Contact forces on a line: energy bounds for AAABC with masses 2 : 3 : 1

Particles on a continuous line, at zero total momentum, have H = Σpᵢ²/2mᵢ − Σgᵢⱼ δ(xᵢ − xⱼ), with ħ = 1, masses m_A = 2, m_B = 3 and m_C = 1, and couplings g_AA = 0, g_AB = 3, g_AC = 0 and g_BC = 2. Like particles are bosons. Bound the bottom E of the spectrum of AAABC, and test its stability.

Bounds given as decimals are rounded outwards (lower ones down, upper ones up), and decimal values of ε down. Percentages come from the printed numbers.

Pairs. If the kinetic energy is shared out as Σaᵢⱼpᵢⱼ², with pᵢⱼ conjugate to xᵢ − xⱼ, each attractive pair contributes at least −g²/4a. With μ the reduced mass, the naive a = 1/(8μ) drops the pairs' overall motion, and Hall and Post's a = (mᵢ + mⱼ)/(2μΣm) does not. Their optimized version also mixes spectators' momenta into each pᵢⱼ (particles are numbered alphabetically). Percentages are gaps to the best upper bound, relative to its size.
The attractive pairs AB and BC get a = (5/48, 1/6) and E ≥ 3 × (−108/5) − 6 = −354/5 (283%), or a = (5/24, 4/15) and E ≥ 3 × (−54/5) − 15/4 = −723/20 (95%). With p₁₄ = (p₁ − p₄)/2 − (32/105)(p₂ + p₃) − (17/70)p₅ and p₄₅ = (p₄ − p₅)/2 + (83/184)(p₁ + p₂ + p₃), the shares can be a = (0.3857, 0.5888), rounded down, and E ≥ −19.20 (3.8%).

Orderings. Cut space into the orderings of the particles, and split each contact's g into shares y and y′ for the two orderings that meet there. In one ordering, give the particles numbers u that step up by y from left to right. Completing the squares |∂ᵢΨ + 2mᵢuᵢΨ|², with Σmu shifted to 0, absorbs those shares and leaves the energy ε = −2[Σmu² − (Σmu)²/Σm], so E ≥ min ε. One choice is y = g/2. Another is Barta's, 2mᵢuᵢ = −∂ᵢ ln ψ for ψ = exp(−Σκᵢⱼ|xᵢ − xⱼ|) with κ = μg, and then ε is ψ's local energy. Mirror images are counted together.
Here κ = 0 (AA), 18/5 (AB), 0 (AC) and 3/2 (BC).
ordering | ε for y = g/2 | 2mu from ψ | its ε
AAABC | −81/5 | −18/5, −18/5, −18/5, 93/10, 3/2 | −1263/50
AAACB | −21/5 | −18/5, −18/5, −18/5, −3/2, 123/10 | −1803/50
AABAC | −621/20 | −18/5, −18/5, 21/10, 18/5, 3/2 | −579/50
AABCA | −111/5 | −18/5, −18/5, 21/10, 3/2, 18/5 | −579/50
AACAB | −189/20 | −18/5, −18/5, −3/2, −18/5, 123/10 | −1803/50
AACBA | −91/5 | −18/5, −18/5, −3/2, 51/10, 18/5 | −759/50
ABAAC | −549/20 | −18/5, −51/10, 18/5, 18/5, 3/2 | −759/50
ABACA | −549/20 | −18/5, −51/10, 18/5, 3/2, 18/5 | −759/50
ACAAB | −189/20 | −18/5, −3/2, −18/5, −18/5, 123/10 | −1803/50
BAAAC | −189/20 | −123/10, 18/5, 18/5, 18/5, 3/2 | −1803/50
Halving is limited by AABAC, where u = (0, 0, 3/2, 3, 3) and E ≥ −2[135/4 − (27/2)²/10] = −621/20 (68%). Barta's choice is limited by AAACB, and gives E ≥ −1803/50 (95%).

Best shares. Maximizing min ε, with y + y′ ≥ g at each contact, is a convex problem, whose solution is rounded here. The last column compares its multipliers with the orderings' probabilities in the best one-term trial state, each rounded so that they add up to 1.
ordering | y | ε | probability
AAABC | 0, 0, 2.05, −0.21 | −19.22 | 0.147 / 0.140
AAACB | 0, 0, −0.08, 2.21 | −19.28 | 0.034 / 0.022
AABAC | 0, 1.45, 0.95, −0.29 | −19.21 | 0.199 / 0.241
AABCA | 0, 1.52, 0.57, 0.29 | −19.22 | 0.079 / 0.093
AACAB | 0, −0.01, 0.08, 2.08 | −19.10 | 0.039 / 0.025
AACBA | 0, 0.07, 1.43, 0.92 | −19.23 | 0.059 / 0.061
ABAAC | 0.85, 1.55, 0, −0.15 | −19.07 | 0.191 / 0.216
ABACA | 0.89, 1.48, −0.07, 0.15 | −19.12 | 0.078 / 0.083
ACAAB | 0.08, 0.01, 0, 2.11 | −19.21 | 0.051 / 0.033
BAAAC | 2.15, 0, 0, −0.08 | −19.22 | 0.123 / 0.086
So E ≥ −19.28, and with six decimals in y, E ≥ −19.18 (3.7%, 0.09 s).

Upper bounds. The state exp(−Σ c × gap between neighbours) is continuous if each rate c depends only on the two groups that the gap separates, and an ordering then has weight Π1/c, as does its mirror image.
Barta's ψ has c = 18/5 (A|AABC), 123/10 (B|AAAC), 3/2 (C|AAAB), 36/5 (AA|ABC), 87/10 (AB|AAC), 51/10 (AC|AAB) and 54/5 (BC|AAA), and the weighted mean of its ε gives E ≤ −177/10. Rates (4.4, 11, 1.7, 7.9, 8.8, 5.8, 10) give −18.29, and a sum of six such terms gives −18.50 (3.1 s).

Result. The same method bounds the fragments, whose energies are the break-up thresholds. For the whole cluster, −19.18 ≤ E ≤ −18.50. The thresholds obey E(AAAB) ≥ −17.45, E(AABC) ≥ −12.97, E(AAB) + E(AC) ≥ −11.28 and E(ABC) + E(AA) ≥ −7.03, and the rest are no lower than the last, so AAABC is stable by at least 1.0.